Enclosing the natural occupation numbers of ketene

Ketene, H₂CCO, is planar (yz), with C–C′–O in that order along the twofold axis z. It has C–H = 1.09 Å, C–C′ = 1.32 Å, C′–O = 1.16 Å and ∠HCC′ = 120°. Ĥ is the Coulomb Hamiltonian of 16 electrons (6 more are frozen) in 11 orbitals: 4a₁² 5a₁² 6a₁² 7a₁² 1b₂² 1b₁² 2b₂² 2b₁² of Hartree–Fock (RHF) in cc-pVDZ, and the lowest 3 of the 6 virtual combinations closest to the STO-3G space. Its rounded integrals define a finite-basis problem, not the continuum one. Energies are in mEh, with totals counted from E(RHF) = −151.740 Eh. The Fock levels are 4a₁ −1478 (66% on O), 5a₁ −1047 (45% on C), 6a₁ −758 (69% on O), 7a₁ −676 (40% on C), 1b₂ −649 (29% on C), 1b₁ −641 (64% on O), 2b₂ −556 (43% on O), 2b₁ −360 (64% on C), 3b₂ 207 (61% on C′), 3b₁ 313 (54% on C′) and 8a₁ 547. Percentages are uncertified weights of orbitals on sets of like atoms and, below, of vectors in excitations i → a of the RHF determinant (only the largest are listed).

ψ is the lowest of 2377 ¹A₁ states (in C₂v), and n₁ ≥ … ≥ n₁₁ are the eigenvalues of its spin-summed one-electron density matrix. Given sharp floors L under its energy and β under the next level, bound them from the energies E and occupations of trial states φ: configuration interaction truncated by excitation rank. Bounds are rounded outwards. Widths are taken from the printed bounds; other table entries, intermediate steps and diagnostics use unrounded values.

As an exception, sums of occupations come from their rounded bounds. The margin (±) from Weyl's inequality is rounded up.

The second ¹A₁ level (46% 2b₁ → 3b₁), rounded down, is β = 291. A verified Cholesky factorization of Ĥ − β plus a rank-one term proves that only ψ lies below it (this step needs the whole matrix, and is not timed below). A converged Temple bound gives L ≈ −90.10145. By Eckart, the angle between φ and ψ has sin²θ ≤ (E − L)/(β − L). Half of any orbital's occupation is a probability, sin²α, and no measurement separates two states by more than their angle, so α moves by at most θ. By min–max this holds for each n_k.

CISD lies 6.9307 above L, so θ ≤ arcsin √(6.9307/381.101) ≈ 0.1353. Its n₉ = 0.0490 has α = 0.1572, so ψ's lies between 2 sin²(0.1572 − θ) and 2 sin²(0.1572 + θ), in [0, 0.167]. Its n₈ = 1.9634 has α = 1.4351, so ψ's lies between 2 sin²(1.4351 − θ) and 2 sin²(1.4351 + θ), in [1.856, 2]. Weyl's inequality with the trace distance gives only n₉ = 0.0490 ± 0.270, which does not even prove it positive. The last column divides by the uncertified true n₉ = 0.0622.
φ | dimension | ms to find φ | E − L | θ ≤ | true θ (uncertified) | n₈ of φ | of ψ | n₉ of φ | of ψ | width/n₉
RHF | 1 | <0.1 | 90.1 | 0.508 | 0.26 | 2 | [1.527, 2] | 0 | [0, 0.473] | 7.6
CISD | 97 | 3 | 6.93 | 0.136 | 0.059 | 1.9634 | [1.856, 2] | 0.0490 | [0, 0.167] | 2.7
CISDT | 449 | 29 | 2.28 | 0.0774 | 0.031 | 1.9575 | [1.901, 1.991] | 0.0578 | [0.017, 0.121] | 1.7
CISDTQ | 1281 | 1100 | 0.120 | 0.0178 | 0.0054 | 1.9542 | [1.943, 1.965] | 0.0619 | [0.050, 0.075] | 0.40
CISDTQ5 | 2049 | 5200 | 0.0103 | 0.00519 | 0.0015 | 1.9540 | [1.9508, 1.9571] | 0.0622 | [0.0586, 0.0659] | 0.12

With CISDTQ5's θ ≤ 0.00519:
occupation | φ's natural orbital | in φ | α | in ψ
n₁ | 71% 4a₁ | 1.9992 | 1.5505 | [1.99870, 1.99955]
n₂ | 56% 7a₁ | 1.9981 | 1.5401 | [1.9974, 1.9988]
n₃ | 55% 1b₂ | 1.9959 | 1.5253 | [1.9948, 1.9968]
n₄ | 46% 6a₁ | 1.9932 | 1.5125 | [1.9919, 1.9944]
n₅ | 57% 5a₁ | 1.9897 | 1.4991 | [1.9881, 1.9912]
n₆ | 99% 1b₁ | 1.9809 | 1.4728 | [1.9787, 1.9829]
n₇ | 99% 2b₁ | 1.9568 | 1.4232 | [1.9537, 1.9598]
n₈ | 55% 2b₂ | 1.9540 | 1.4186 | [1.9508, 1.9571]
n₉ | 100% 3b₁ | 0.0622 | 0.1773 | [0.0586, 0.0659]
n₁₀ | 100% 3b₂ | 0.0528 | 0.1632 | [0.0495, 0.0563]
n₁₁ | 100% 8a₁ | 0.0173 | 0.0931 | [0.0154, 0.0193]

The weak occupations, from n₉ on, add up to [0.123, 0.142], while 16 less the others gives [0.119, 0.146]. Between 0.02 and 1.98, a common rule for choosing active orbitals, lie n₇ to n₁₀, and n₆ remains undecided. Lowering L by 0.1 would widen n₉ to [0.050, 0.075], by 1 to [0.031, 0.103] and by 10 to [0.0005, 0.2199].

Varying C′–O, with new orbitals, CISDTQ5 gives:
C′–O | E − L | β − L | θ ≤ | n₈ of φ | of ψ | n₉ of φ | of ψ
1.00 Å | 0.00357 | 441 | 0.00285 | 1.9709 (1b₂) | [1.9695, 1.9723] | 0.0435 (3b₁) | [0.0418, 0.0452]
1.16 Å | 0.0103 | 381 | 0.00519 | 1.9540 (2b₂) | [1.9508, 1.9571] | 0.0622 (3b₁) | [0.0586, 0.0659]
1.40 Å | 0.0611 | 285 | 0.0147 | 1.9232 (2b₂) | [1.911, 1.935] | 0.0841 (3b₂) | [0.072, 0.097]
1.60 Å | 0.100 | 204 | 0.0222 | 1.8948 (2b₂) | [1.874, 1.914] | 0.1132 (3b₂) | [0.093, 0.135]
1.90 Å | 0.0706 | 101 | 0.0265 | 1.8301 (2b₂) | [1.799, 1.859] | 0.1773 (3b₂) | [0.148, 0.209]

So n₉ rises at each step up to 1.40 Å.